Bounds on ground-state correlations in the ionic t–V model on a two-dimensional net with pentagons, hexagons and three sites per cell at n = 1/2

Spinless fermions move on an infinite two-dimensional lattice with sites A, B and C in each cell. Each cell's bonds, with the far end's cell offset in brackets, are of five types:
  α: A–B
  β: A–C
  γ: A–A(1,0)
  δ: A–C(1,1)
  ζ: C–B(1,1)
Coordination numbers are 5 for A, 2 for B, and 3 for C.

  H = Σ_bonds [−t T_ij + V q_i q_j] + Σ_sites ε q_i,

with T_ij = c†_i c_j + h.c. and q_i = n_i − ½. Here t = 1 and V = 3; ε = 1 on A; ε = −1 on B and C. There are n = 1/2 fermions per site, or 3/2 per cell, and e is the ground-state energy per site. What can be proved about ⟨q(B00)⟩ and ⟨q(A00) q(C00)⟩ and about other local means, in any ground state averaged over the translations and point symmetries of H? Sites are named by position, so B10 is site B of cell (1,0).

Bounds and proved ranges are rounded outwards (lower ends down, upper ends up). Percentages and ratios come from the printed numbers.

The state's expectation values (moments) have the given density, and obey four more kinds of constraint. Minimizing and maximizing a mean over all symmetric moments that do so is a semidefinite program, whose dual certifies the range.

Positivity: ⟨O†O⟩ ≥ 0 for every O on one bond, and for all linear combinations of the following. Operators are taken from windows: those of radius 0 to 2, counted in bonds, around the sites A00 B00 C00 B11 hold 4, 10 and 26 sites. The largest supplies c_i. That of radius 1 supplies n_i; c†_i c_j; c_i c_j; q_i c_j. Here a pair i, j is a bond. Adjoints are included. These involve 561 moments and give e ≥ −1.466.

Energy: a ground state lies below every trial state. Uncorrelated sites, filled at random so as to minimize just the on-site terms, have energy −19/48. A Hartree–Fock state in a tripled cell (densities that differ by up to 0.65 on equivalent sites) gives e ≤ −1.150. Separate strips holding 9/10 of the bonds, in matrix-product states of bond dimension 120, give e ≤ −1.215. So the moments' energy is held below −1.215.

Stationarity: ⟨[H, O]⟩ = 0 for every number-conserving O. A search among O of low degree gave 24 independent equations with no new moments, raising the bound to −1.462. Of four simple examples, the three most violated without stationarity follow.
O = c†_i c_j − h.c., with i = B22, j = C11, gives after merging equivalent terms
  −2⟨q(C11)⟩ + 2⟨q(B22)⟩ + ⟨T(A11,B22)⟩ − ⟨T(C11,A22)⟩ + ⟨T(A00,B22)⟩ − 3⟨q(A11) T(C11,B22)⟩ + 3⟨q(A22) T(C11,B22)⟩ − 3⟨q(A00) T(C11,B22)⟩ = 0.
Without stationarity, the moments found at the lowest and highest ⟨q(B00)⟩ make it −2.31 and 2.12.
O = c†_i c_j − h.c., with i = B11, j = A11, gives after merging equivalent terms
  −2⟨q(A11)⟩ + 2⟨q(B11)⟩ − 2⟨T(A11,B11)⟩ + ⟨T(B11,C11)⟩ + 2⟨T(B11,A21)⟩ + ⟨T(B11,C22)⟩ − ⟨T(C00,A11)⟩ − 3⟨q(C11) T(A11,B11)⟩ − 6⟨q(A21) T(A11,B11)⟩ − 3⟨q(C22) T(A11,B11)⟩ + 3⟨q(C00) T(A11,B11)⟩ = 0.
Without stationarity, the moments found at the lowest and highest ⟨q(B00)⟩ make it −1.08 and 1.14.
O = c†_i c_j − h.c., with i = C11, j = A00, gives after merging equivalent terms
  −2⟨q(A00)⟩ + 2⟨q(C00)⟩ − ⟨T(A00,A11)⟩ − 2⟨T(A00,C11)⟩ + ⟨T(B00,C11)⟩ + ⟨T(C00,C11)⟩ + 2⟨T(A10,C11)⟩ − ⟨T(A00,B22)⟩ − 3⟨q(B00) T(A00,C11)⟩ − 3⟨q(C00) T(A00,C11)⟩ − 6⟨q(A10) T(A00,C11)⟩ + 3⟨q(A11) T(A00,C11)⟩ + 3⟨q(B22) T(A00,C11)⟩ = 0.
Without stationarity, the moments found at the lowest and highest ⟨q(B00)⟩ make it −0.21 and 0.24.

Stability: the state is a ground state of H − μN for some chemical potential μ, so ⟨O†[H − μN, O]⟩ ≥ 0. This is imposed for linear combinations of one-site operators from the window of radius 1. Since μ is unknown, they have to conserve N. For Hermitian O it is the sum rule ⟨[O, [H, O]]⟩ ≥ 0:
  O = q(B11) gives ⟨T(A11,B11)⟩ + ⟨T(C00,B11)⟩ ≥ 0.

The table has the proved ranges as constraints are added, and then as some are weakened again.
constraints | ⟨q(B00)⟩ | ⟨q(A00) q(C00)⟩ | seconds
single bonds and energy | −0.474 to 0.481 | −0.250 to 0.250 | 0.1
positivity and energy | −0.308 to 0.346 | −0.236 to 0.105 | 1
+ stationarity | −0.245 to 0.289 | −0.236 to 0.101 | 1
+ stability | −0.245 to 0.289 | −0.236 to 0.101 | 1
all four, with the mean-field ceiling −1.150 | −0.282 to 0.328 | −0.243 to 0.128 | 1
no energy ceiling | −0.472 to 0.475 | −0.250 to 0.250 | 1
no energy ceiling and no stability | −0.476 to 0.475 | −0.250 to 0.250 | 0.9
For ⟨q(B00)⟩, stationarity narrows the range by 18%. With no ceiling it is 1.8 times as wide. For ⟨q(A00) q(C00)⟩, stationarity narrows the range by 1.2%. With no ceiling it is 1.5 times as wide.

With all constraints, the proved ranges are these, beside uncertified values.
mean | bonds apart | proved range | best trial state | mean field
⟨q(B00)⟩ | 0 | −0.245 to 0.289 | 0.043 | 0.043
⟨q(C00)⟩ | 0 | −0.240 to 0.319 | 0.061 | 0.078
⟨q(A00)⟩ | 0 | −0.277 to 0.106 | −0.105 | −0.121
⟨T(A00,A10)⟩ | 1 | −0.225 to 0.623 | 0.133 | 0.249
⟨T(A00,C11)⟩ | 1 | −0.292 to 0.759 | 0.373 | 0.316
⟨T(A00,C00)⟩ | 1 | −0.247 to 0.740 | 0.235 | 0.338
⟨T(C00,B11)⟩ | 1 | −0.200 to 0.922 | 0.551 | 0.575
⟨T(A00,B00)⟩ | 1 | −0.239 to 0.756 | 0.424 | 0.422
⟨T(A00,B11)⟩ | 2 | −0.463 to 0.445 | −0.036 | −0.029
⟨q(A00) q(C00)⟩ | 1 | −0.236 to 0.101 | −0.066 | −0.074
⟨q(A00) q(B00)⟩ | 1 | −0.247 to 0.111 | −0.152 | −0.125
⟨q(A00) q(A10)⟩ | 1 | −0.250 to 0.117 | −0.047 | −0.035
⟨q(C00) q(B11)⟩ | 1 | −0.250 to 0.064 | −0.168 | −0.145
⟨q(A00) q(C11)⟩ | 1 | −0.248 to 0.127 | −0.141 | −0.056
⟨q(B00) q(C00)⟩ | 2 | −0.187 to 0.214 | 0.018 | 0.041
⟨q(B00) q(A10)⟩ | 2 | −0.205 to 0.250 | 0.037 | 0.031

The ranges exclude none of the mean-field values. The energy itself is known to 30% of the 0.819 gained over the uncorrelated sites: −1.462 ≤ e ≤ −1.215.